6 + 10 + 3 unequal charges on the sphere S² with the logarithmic repulsion −ln r

19 classical particles lie on the unit sphere in ℝ³: 6 of kind A with charge q = 1, 10 of kind B with charge q = 2 and 3 of kind C with charge q = 3. A pair at chord distance r has the energy qq′ times −ln r. Enclose the lowest total energy E₀.

Bounds are rounded outwards (lower ones down, upper ones up). Unless stated otherwise, gaps come from the printed bounds.

With t = x·y = 1 − r²/2, two unit charges have f(t) = −½ ln(2 − 2t). The zonal polynomials of S² are P₁ = t, P₂ = (3t² − 1)/2, P₃ = (5t³ − 3t)/2, P₄ = (35t⁴ − 30t² + 3)/8, … By the addition theorem, Σ_ij z_i z_j P_k(t_ij) ≥ 0 for any weights z.

First take z = q. Then any h = Σ c_k P_k ≤ f with c₁, c₂, … ≥ 0 gives E₀ ≥ [1225c₀ − 73h(1)]/2, as Σq = 35 and Σq² = 73. That is the Delsarte–Yudin problem for M = 1225/73 ≈ 16.781 equal particles. If their low multipoles vanished, a particle's partners would have Σ t^j = M⟨t^j⟩ − 1, with the uniform average ⟨t^j⟩, that is −1, 4.5936, −1, 2.3562, −1, 1.3973, … The best h of degree m touches f at the nodes t of their Gauss or Radau rule, with weights w, and proves 36.5 Σ w f. The table uses the unrounded t and w.
m | t (w) | f(t) | lower bound
1 | −0.063 (15.78) | −0.3773 | −217.4
2 | −1 (3.89), 0.243 (11.89) | −0.6931, −0.2073 | −188.4
3 | −0.614 (7.67), 0.458 (8.11) | −0.5860, −0.04055 | −176.09
4 | −1 (1.65), −0.367 (7.72), 0.545 (6.41) | −0.6931, −0.5030, 0.04673 | −172.67
5 | −0.816 (3.83), −0.160 (6.57), 0.590 (5.38) | −0.6449, −0.4208, 0.09983 | −171.48
6 | −1 (0.46), −0.755 (3.8), −0.129 (6.25), 0.595 (5.27) | −0.6931, −0.6278, −0.4070, 0.1052 | −171.41

A single h touches f at the same t for all pairs, whatever their charges. Instead give pairs of the kinds a and b their own h_ab = c_ab + Σ G_k[a, b] P_k ≤ f. If the matrices G_k are positive semidefinite, each multipole term T_k = ½ Σ_ij q_i q_j G_k[a_i, a_j] P_k(t_ij) is nonnegative, and E is a constant plus Σ_pairs qq′(f − h_ab) + Σ T_k. A certificate of degree 3, checked in interval arithmetic, is
h_AA = −0.24524 + 0.6432 P₁ + 0.2487 P₂ + 0.1094 P₃
h_AB = −0.24591 + 0.6298 P₁ + 0.2347 P₂ + 0.0911 P₃
h_AC = −0.24795 + 0.6163 P₁ + 0.2198 P₂ + 0.076 P₃
h_BB = −0.24783 + 0.6168 P₁ + 0.2217 P₂ + 0.0762 P₃
h_BC = −0.25072 + 0.6036 P₁ + 0.2076 P₂ + 0.0635 P₃
h_CC = −0.25435 + 0.5907 P₁ + 0.1944 P₂ + 0.053 P₃
The G_k pass an exact positivity test, with determinants 1.1×10⁻⁹, 1.2×10⁻¹¹, 2.6×10⁻⁹. The constant is qq′c_ab for each pair, less ½q² Σ_k G_k[a, a] for each particle:
E₀ ≥ 15 × (−0.24524) + 120 × (−0.24591) + 54 × (−0.24795) + 180 × (−0.24783) + 180 × (−0.25072) + 27 × (−0.25435) − 3 × 1.0013 − 20 × 0.9147 − 13.5 × 0.8381 = −175.7958.

Semidefinite programs give the best certificates. The middle columns are the dual optimum's nearest shell with at least 0.05 partners, as t (partners), and are uncertified.
degree | A around A | A around B | A around C | B around B | B around C | C around C | lower bound | seconds
1 | 0.004 (5) | −0.027 (6) | −0.059 (6) | −0.058 (9) | −0.091 (10) | −0.125 (2) | −217.3 | 0.08
2 | 0.337 (4.34) | 0.295 (4.49) | 0.249 (4.14) | 0.25 (7) | 0.202 (7.08) | 0.151 (2) | −188.3 | 0.1
3 | 0.577 (3.42) | 0.523 (3.28) | 0.461 (1.79) | 0.466 (4.2) | 0.401 (6) | 0.333 (1.05) | −175.78 | 0.2
5 | 0.762 (2.98) | 0.684 (1.32) | 0.583 (2.04) | 0.601 (3.54) | 0.498 (3.52) | 0.395 (1.25) | −170.858 | 0.3
7 | 0.806 (1.33) | 0.704 (1.43) | 0.63 (2.33) | 0.6 (3.57) | 0.507 (2.7) | 0.408 (1.45) | −170.540 | 0.4
12 | 0.803 (0.75) | 0.712 (1.63) | 0.63 (2.28) | 0.608 (2.82) | 0.517 (3.73) | 0.419 (0.36) | −170.4659 | 0.96
20 | 0.804 (0.58) | 0.712 (1.64) | 0.631 (2.48) | 0.607 (3.04) | 0.516 (3.07) | 0.419 (0.8) | −170.4652 | 2.0

The best of 800 numerical descents (point group C1) has its nearest pairs in these ranges (up to four in a row).
pairs | t (partners) | energy of all such pairs
A around A | 0.85 to 0.76 (2), 0.51 (0.33), 0.25 (0.33), 0.02 (0.33) | −0.63797
A around B | 0.75 to 0.66 (1.1), 0.54 (0.1), 0.46 (0.1), 0.33 to 0.08 (1.6) | −35.49729
A around C | 0.66 to 0.55 (1.67), 0.19 (0.33), 0.05 to 0.04 (0.67), −0.09 to −0.13 (0.67) | −16.34378
B around B | 0.65 to 0.57 (3), −0.01 to −0.22 (2.8), −0.31 (0.4), −0.42 to −0.49 (0.8) | −52.37623
B around C | 0.55 to 0.44 (4), −0.05 (0.33), −0.14 to −0.27 (3), −0.37 (0.33) | −54.30138
C around C | 0.42 (0.67), −0.38 (0.67), −0.88 (0.67) | −11.22893
So −170.4652 ≤ E₀ ≤ −170.3855. Relative to the correlation energy (the 59.13 saved over random positions), the gap is 1.7% with a single h of degree 6, and with matrices 79% at degree 1, 30% at 2, 9.1% at 3, 0.80% at 5, 0.26% at 7, 0.14% at 12 and 0.13% at 20.

From unrounded values, the last gap comes from f − h on AB pairs (18%), T₇ (13%), f − h on BB pairs (9%), f − h on AA pairs (8%) and other terms, each no larger (52% in all). In the degree-20 certificate, the top eigenvectors of G₁, G₂, …, times the charges, weight a C 2.83, 2.49, 2, 1.39, 0.7, −0.05 times as much as an A, against the charge ratio 3.